Quantum Max Cut on a 3-regular bipartite graph with 14 vertices and 21 edges, with weights

On 14 qubits, hᵢⱼ = (1 − SWAPᵢⱼ)/2 projects on a singlet. Bound the top eigenvalue λ of Σ w hᵢⱼ over the 21 edges:
w = 3 on the path 1–2–…–6, the path 7–8–…–13, 1–4, 1–6, 3–14, 5–14, 7–12, 8–11, 10–13
w = 2 on 2–9, 6–7, 13–14

Bounds are rounded outwards (lower ones down, upper ones up). Percentages come from the printed bounds, and the share of λ that the matching achieves is rounded down.

Any state's score bounds λ from below. A maximum cut, {1,3,5,7,9,11,13} | {2,4,6,8,10,12,14}, takes every edge, and scores 60/2 as a product state. Singlets on the matching 1–6, 2–9, 3–14, 4–5, 7–12, 8–11, 10–13 leave 1/4 on the other edges, and score 20 + 40/4 = 30.

From above, a star of d edges has Σh ≤ (d+1)/2, so the positive parts of 2⟨h⟩ − 1 form a fractional matching. Its dual, yᵢ + yⱼ ≥ w with y = 3 on {1,3,5}, 2 on {7,9,11,13} and 1 on {8,10,12} (0 elsewhere), gives λ ≤ (60 + 20)/2 = 40.

Squares of Hermitian operators are nonnegative, and expand by h² = h and {hᵢⱼ, hᵢₖ} = (hᵢⱼ + hᵢₖ − hⱼₖ)/2. Images are under the 12 symmetries generated by (2 6)(3 5)(7 9)(10 12), (1 3)(6 14)(7 13)(8 10) and (1 8)(2 7)(3 12)(4 11)(5 10)(6 9)(13 14).
  (2 − (h₁,₂ + h₁,₄ + h₁,₆))² = 4 − 2(h₁,₂ + h₁,₄ + h₁,₆) − 0.5(h₂,₄ + h₂,₆ + h₄,₆), weight 2, 6 images
  (2 − (h₁,₂ + h₂,₃ + h₂,₉))² = 4 − 2(h₁,₂ + h₂,₃ + h₂,₉) − 0.5(h₁,₃ + h₁,₉ + h₃,₉), weight 1, 6 images
  (2 − (h₁,₄ + h₃,₄ + h₄,₅))² = 4 − 2(h₁,₄ + h₃,₄ + h₄,₅) − 0.5(h₁,₃ + h₁,₅ + h₃,₅), weight 1, 2 images
The weighted sum is ≥ 0, with constant 6×2×4 + 6×4 + 2×4 = 80. Dropping non-edges, each coefficient of −h should reach 2w:
  12 edges like 1–2: 2×2 + 2 = 6
  1–4, 3–4, 4–5, 8–11, 10–11, 11–12: 2×2 + 2 = 6
  2–9, 6–7, 13–14: 2×2 = 4
So λ ≤ 80/2 = 40.

Diagonalization certifies 38.2992 ≤ λ ≤ 38.2993. Measured from the lower end, the stars are 4.4% off and these squares 4.4%. At level k of a hierarchy, a semidefinite program finds the best sum of squares of degree-k polynomials in Paulis or swaps:
  Pauli level 1 (15 moments): λ ≤ 60.0001, 57% off
  swap level 1 (317 moments, 0.2 s): λ ≤ 38.8459, 1.4% off
  Pauli level 2 (317 moments, 0.4 s): λ ≤ 38.4915, 0.50% off
  swap level 1 plus products of two edges (1317 moments, 4 s): λ ≤ 38.3033, 0.011% off

Uncertified ⟨h⟩ at swap level 1 (in brackets, the top eigenstate), for one edge of each symmetry class: 0.65 (0.65) on 1–2, 0.65 (0.64) on 1–4, 0.61 (0.55) on 2–9. The relaxation puts 7.536 on the 21 pairs within {1…6,14}, where a total spin ≥ 1/2 allows (7 − 1)(7 + 3)/8 = 7.5. That constraint with its symmetry images gives 38.8052, closing 7% of the gap.

Total spin 7 scores 0. For each lower total spin S, the top eigenvalue, and its bound from swap level 1 with ⟨hS²⟩ = S(S+1)⟨h⟩ imposed:
  S = 6, irrep [13,1], dimension 14 − 1 = 13: x/2 ≈ 8.622, where x³ − 28x² + 198x − 216 = 0; bound 8.991
  S = 5, irrep [12,2], dimension 91 − 14 = 77: 16.814; bound 17.625
  S = 4, irrep [11,3], dimension 364 − 91 = 273: 23.619; bound 24.989
  S = 3, irrep [10,4], dimension 1001 − 364 = 637: 29.517; bound 30.748
  S = 2, irrep [9,5], dimension 2002 − 1001 = 1001: 33.751; bound 34.935
  S = 1, irrep [8,6], dimension 3003 − 2002 = 1001: 37.008; bound 37.611
  S = 0, irrep [7,7], dimension 3432 − 3003 = 429: 38.299; bound 38.846
Only S = 0 has a bound reaching λ.

By the printed squares alone, the matching achieves 30/40 ≥ 75.0% of λ.